Seven quantum particles joined as a network of 13 bonds: bounds from springs

Seven distinguishable particles of mass 1, except that number 6 has mass 2, move in the two-dimensional continuum at zero total momentum. They are bonded along 12, 17, 26, 27, 34, 35, 36, 37, 45, 46, 47, 56, 57, and H = Σpᵢ²/2mᵢ + Σ_bonds v(r), with ħ = 1. Bound the ground-state energy E for v = ln r and v = r.

Bounds are rounded outwards (lower ones down, upper ones up), and the constants in their formulas in the safe direction. Percentages come from the printed numbers.

If the kinetic energy is at least Σap², with each p conjugate to its bond, then E is at least the sum of the lowest levels e(a) of ap² + v. The naive split divides each particle's 1/2m equally among its bonds. Any springs kr²/2 on the bonds give a split that wastes nothing: if their ground state has ⟨r²⟩ = D on a bond, then a = kD²/2 and p = Σₗ⟨rₗ·r⟩pₗ/⟨r²⟩ (optimized Hall–Post). In the tables D, a and e are rounded down in turn, and sums count each bond of a row. For k = 1 the normal modes' z = ω² solve (z − 5)²(2z⁴ − 28z³ + 134z² − 259z + 168) = 0, and are 1.36, 2.63, 3.76, 5, 5, 6.26, so Σω = ΣD ≈ 11.70.
bonds | naive a | D | a
12 | 1/4 + 1/6 = 5/12 | 1.09757 | 0.60232
17 | 1/4 + 1/10 = 7/20 | 1.05714 | 0.55877
26 | 1/6 + 1/16 = 11/48 | 0.89458 | 0.40013
27 | 1/6 + 1/10 = 4/15 | 0.95020 | 0.45144
34, 35, 45 | 1/8 + 1/8 = 1/4 | 0.89442 | 0.39999
36, 46, 56 | 1/8 + 1/16 = 3/16 | 0.78189 | 0.30567
37, 47, 57 | 1/8 + 1/10 = 9/40 | 0.89009 | 0.39613

For v = ln r, scaling gives e(a) ≥ 0.526508 + (ln a)/2. The best springs obey k ∝ 1/D, solved by iteration (0.07 s) and rounded.
bond | naive e | e at k = 1 | tuned k | D | a | e
12 | 0.0887 | 0.2730 | 0.58 | 1.3952 | 0.5645 | 0.2406
17 | 0.0015 | 0.2354 | 0.61 | 1.3269 | 0.5370 | 0.2156
26 | −0.2102 | 0.0685 | 0.81 | 1.0048 | 0.4088 | 0.0792
27 | −0.1344 | 0.1288 | 0.73 | 1.1115 | 0.4509 | 0.1282
34 (×3) | −0.1667 | 0.0683 | 0.85 | 0.9556 | 0.3880 | 0.0531
36 (×3) | −0.3105 | −0.0662 | 1 | 0.8102 | 0.3282 | −0.0306
37 (×3) | −0.2194 | 0.0635 | 0.83 | 0.9745 | 0.3941 | 0.0609
Summing over bonds gives E ≥ −2.3442 (naive), 0.9025 (k = 1) and 0.9138 (tuned k). Parabolas α + 1.52 kr²/2 that touch v lie above it, so envelope theory gives Σα + Σω ≤ −7.9161 + 10.5383 × √1.52, and E ≤ 5.0764. A Gaussian with variances sD has ⟨H⟩ ≤ 2.6346/s + 6.5 ln s + 0.69445, so E ≤ 1.3245 at s = 0.405. Write it as exp(−ρ²/4s). Any function of this hyperradius ρ sees at most −0.87820∇² + 13 ln ρ − 14.900 in 12 dimensions, the operator that reproduces those terms, so E ≤ 1.2370.
Thus 0.9138 ≤ E ≤ 1.2370. Relative to ⟨T⟩ = 6.5, the three splits fall short by 55%, 5.1% and 5.0%, and the envelope misses by 59%. Tuning the springs closes 3% of the gap left at k = 1.

For v = r, scaling gives e(a) ≥ 1.73721 a^(1/3). The best springs obey k ∝ 1/√D, solved by iteration (0.06 s) and rounded.
bond | naive e | e at k = 1 | tuned k | D | a | e
12 | 1.297 | 1.46710 | 0.81 | 1.20369 | 0.58679 | 1.45438
17 | 1.224 | 1.43085 | 0.83 | 1.15231 | 0.55104 | 1.42422
26 | 1.063 | 1.28012 | 0.92 | 0.93568 | 0.40272 | 1.28288
27 | 1.118 | 1.33265 | 0.89 | 1.00919 | 0.45321 | 1.33439
34 (×3) | 1.094 | 1.27997 | 0.93 | 0.92057 | 0.39406 | 1.27361
36 (×3) | 0.994 | 1.17022 | 1 | 0.79388 | 0.31512 | 1.18216
37 (×3) | 1.056 | 1.27584 | 0.93 | 0.92280 | 0.39597 | 1.27567
Summing over bonds gives E ≥ 14.134 (naive), 16.68881 (k = 1) and 16.69019 (tuned k). Parabolas α + 1.16 kr²/2 that touch v lie above it, so envelope theory gives Σα + Σω ≤ 6.079 + 11.216 × √1.16, and E ≤ 18.160. A Gaussian with variances sD has ⟨H⟩ ≤ 2.8038/s + 15.762 √s, so E ≤ 16.753 at s = 0.502. Functions of its hyperradius see at most −0.93460∇² + 4.6458 ρ in 12 dimensions, so E ≤ 16.738.
Thus 16.69019 ≤ E ≤ 16.738. Relative to the best upper bound, the three splits fall short by 16%, 0.29% and 0.29%, and the envelope misses by 8.5%. Tuning the springs closes 3% of the gap left at k = 1.